Coupled CH₃ and CD₃ tops in 2,2-dibromopropane

In 2,2-dibromopropane (SMILES CC(C)(Br)Br), top 1 is a CH₃ on C and top 2 a CD₃ on C. Let φᵢ be top i's angle from the potential's minimum, right-handed about the bond that points out to it. With pᵢ = −i∂/∂φᵢ, yᵢ = 1 − cos 3φᵢ and sᵢ = sin 3φᵢ, the model on the torus is, in cm⁻¹,

H = 5.26p₁² + 2.65p₂² − 0.02p₁p₂ + 932y₁ + 932y₂ + 96y₁y₂ − 103s₁s₂.

The potential was fitted to MP2/def2-TZVP energies of relaxed structures (rms error 20 cm⁻¹), and the kinetic terms come from the moments of inertia; the rounded numbers define H. Each pᵢ is conserved modulo 3. Let E(σ₁,σ₂) be the lowest level with pᵢ ≡ σᵢ, and bound E(0,0), E(1,0), E(0,1), E(1,1) and E(1,−1) well enough to order them. All claims are about this model, not about experiment.

Bounds, including derived ones and the separated tops' levels, are rounded outwards (lower ones down, upper ones up), unless marked ≈. The percentage comes from the printed numbers.

First separate the tops, using −0.02p₁p₂ ≥ −0.01(p₁² + p₂²), 96y₁y₂ ≥ 0 and −103s₁s₂ ≥ −51.5(s₁² + s₂²). Then H ≥ h₁ + h₂, with h₁ = 5.25p₁² + 932y₁ − 51.5s₁² and h₂ = 2.64p₂² + 932y₂ − 51.5s₂². Plane waves with a bounded tail give their two lowest levels from below: h₁ has 137.965 and 409.594 for σ = 0, and 137.965 and 409.594 for σ = ±1; h₂ has 98.262 and 292.715 for σ = 0, and 98.262 and 292.715 for σ = ±1. The sum of the two tops' lowest levels bounds a sector's lowest level. The smaller sum with one top excited, β, bounds its next level.

In every sector the separable bound is 236.227, and β = 430.68.

Against the upper bound E(0,0) ≤ 249.551520 found below, this is 13.3 too low (5.3% of E(0,0), in 400 ms), whereas the product state closest to the last Ritz vector below gives E(0,0) ≤ 249.85, 0.30 higher. Switching on one coupling at a time (uncertified), −0.02p₁p₂ moves the level by −0.00021 and leaves a slack of 0.33; 96y₁y₂ moves the level by 0.43 and leaves a slack of 0.43; −103s₁s₂ moves the level by −0.32 and leaves a slack of 13.

In waves with pᵢ = σᵢ + 3kᵢ, the diagonal is the kinetic energy plus 1960, and the elements for a step in (p₁, p₂) are −514 for ±(3, 0), −514 for ±(0, 3), 49.75 for ±(3, 3) and −1.75 for ±(3, −3). Keep |kᵢ| ≤ M. The Ritz vector's mean and variance, evaluated exactly, go into Temple's inequality with β. In the table it first beats the separable bound at M = 5, where it is 249.790 − 350.88/(430.68 − 249.790) ≈ 247.85 for E(0,0). Differences between sectors are taken before the levels' bounds are rounded.

M | E(0,0) | E(1,0) − E(0,0) | E(0,1) − E(0,0) | E(1,1) − E(1,−1) | time
1 | no bound | no bound | no bound | no bound | 7 ms
2 | [−249, 329] | [−600, 581] | [−590, 580] | [−618, 618] | 20 ms
3 | [176, 266] | [−93, 90] | [−91, 90] | [−96, 97] | 30 ms
4 | [236, 252] | [−17, 16] | [−17, 16] | [−18, 18] | 50 ms
5 | [247.8, 249.8] | [−2.1, 2.0] | [−2.3, 2.1] | [−2.5, 2.5] | 100 ms
6 | [249.39, 249.57] | [−0.18, 0.18] | [−0.23, 0.18] | [−0.24, 0.24] | 100 ms
7 | [249.541, 249.553] | [−0.011, 0.011] | [−0.016, 0.012] | [−0.016, 0.016] | 200 ms
8 | [249.55109, 249.55156] | [−0.00047, 0.00046] | [−0.0008, 0.0005] | [−0.0008, 0.0008] | 200 ms
9 | [249.551506, 249.551521] | [−1.5×10⁻⁵, 1.5×10⁻⁵] | [−2.5×10⁻⁵, 1.5×10⁻⁵] | [−2.6×10⁻⁵, 2.6×10⁻⁵] | 300 ms
10 | [249.551518, 249.551520] | [−2.8×10⁻⁷, 3.6×10⁻⁷] | [−6.0×10⁻⁷, 3.3×10⁻⁷] | [−7×10⁻⁷, 7×10⁻⁷] | 400 ms
11 | [249.551519, 249.551520] | [3.5×10⁻⁸, 4.7×10⁻⁸] | [−1.1×10⁻⁸, 0.6×10⁻⁸] | [−1.2×10⁻⁸, 1.2×10⁻⁸] | 500 ms
12 | [249.551519, 249.551520] | [4.089×10⁻⁸, 4.103×10⁻⁸] | [−1.5×10⁻¹⁰, 0.7×10⁻¹⁰] | [−1.5×10⁻¹⁰, 1.5×10⁻¹⁰] | 600 ms
13 | [249.551519, 249.551520] | [4.0957×10⁻⁸, 4.0959×10⁻⁸] | [−0.4×10⁻¹², 1.8×10⁻¹²] | [−1.6×10⁻¹², 1.6×10⁻¹²] | 800 ms

The sign of E(1,0) − E(0,0) is fixed at M = 11, the sign of E(0,1) − E(0,0) stays open and the sign of E(1,1) − E(1,−1) stays open. The splitting E(1,0) − E(0,0) is 1.2278 to 1.2280 kHz. For independent tops the splittings would add; here the mean of E(1,±1) departs from that by an amount in [−2.2×10⁻¹², 2.2×10⁻¹²].

Gaps and ratios use the printed bounds unless stated. Intermediate decimals and uncertified values are each rounded from full precision. The conclusions use the row M = 13.